Bounds on the spin states of a ligand-centred triangle of three spin-1/2 ions, with an extra electron

The cluster has five orbitals and eight electrons, with model parameters in eV:
- ions A, B and C: orbital d₁ at ε = −3; U = 8
- ligand L: orbitals x and y at ε = 0; no interaction
Each atom has Σ εᵢnᵢ + U Σ nᵢ↑nᵢ↓. The hopping −t Σσ (c†ᵢσ cⱼσ + h.c.) has t = 1.5 for A(d₁)–L(x); t = −0.75 for B(d₁)–L(x) and C(d₁)–L(x); t = 1.3 for B(d₁)–L(y); t = −1.3 for C(d₁)–L(y).

E(S) is this finite model's lowest energy with total spin S, measured from −4 eV, the rounded minimum without hopping. Which spin is lowest, and how much of the Hilbert space does a proof need?

Bounds are rounded outwards (lower ones down, upper ones up, after a tiny safety margin that can shift even round values). Unless stated otherwise, differences and percentages come from the printed numbers, and those marked ≤ are rounded up.

Write n(s) for an atom with n electrons and spin s. The atomic multiplets used below are
- A, B and C: 0(0) at 0; 1(1/2) at −3; 2(0) at 2
- L: 0 for any filling

Sort the states of spin S into classes by the multiplet on each atom, merging classes that differ by a symmetry of the bond pattern. If a state's parts have lengths xₖ, then ⟨H⟩ ≥ Σ fₖxₖ² − 2Σ τₖₗxₖxₗ, where fₖ is class k's atomic energy and τₖₗ, for l < k, is the norm of the hopping between two classes. So this comparison matrix's lowest eigenvalue bounds E(S) from below. The matrix has four classes for S = 0 and three classes for S = 1.

class | A B C L | f | τ to earlier rows, S = 0 | τ to earlier rows, S = 1 | x² at the bound, S = 1 | true weight
1 | 2(0) 1(1/2) 1(1/2) 4(0) | 0 | – | – | 0.815 | 0.815
2 | 2(0) 2(0) 1(1/2) 3(1/2) | 5 | 2.37 to 1 | 2.60 to 1 | 0.175 | 0.175
3 | 2(0) 2(0) 0(0) 4(0) | 8 | 2.12 to 2 | no such state | – | –
4 | 2(0) 2(0) 2(0) 2(0) | 10 | 2.60 to 2 | no such state | – | –
5 | 2(0) 2(0) 2(0) 2(1) | 10 | no such state | 2.60 to 2 | 0.010 | 0.010

With their entries unrounded, the matrices' lowest eigenvalues are at least −1.1216 and −1.2057. Next, keep all states below a cut in f. Alone they give an upper bound. Keeping their coupling to the rest, whose own block is replaced by floors from its comparison matrix, gives a lower bound. For S = 1 the cuts keep 3, 9 and 9 of 10 states. The last row is a verified diagonalization, and the others took 0.06 s in all.

method | E(0) | E(1)
classes by charge alone | ≥ −1.122 | ≥ −1.206
classes by multiplet | ≥ −1.122 | ≥ −1.206
cut at 1 eV | [−1.122, 0.001] | [−1.206, 0.001]
cut at 6 eV | [−1.031, −0.946] | [−1.206, −1.106]
cut at 10 eV | [−1.031, −0.954] | [−1.206, −1.106]
all states | [−1.0307, −1.0306] | [−1.2057, −1.2056]

For S = 1 the multiplet bound is tight to 10⁻⁶ eV before rounding. The ground state is a triplet, and the singlet is 174.9 to 175.1 meV higher. Given its upper bound, the rows down to classes by charge alone already exclude the other spin shown.

With every hopping scaled, the bound by multiplet and a numerical eigenvector give these brackets.

factor | E(0) | E(1) | width/|E(1)|
0.25 | [−0.07047, −0.06991] | [−0.08374, −0.08373] | ≤0.02%
0.5 | [−0.2826, −0.2745] | [−0.32706, −0.32705] | ≤0.01%
1.5 | [−2.424, −2.136] | [−2.44295, −2.44294] | ≤0.01%
2 | [−4.024, −3.478] | [−3.89045, −3.89044] | ≤0.01%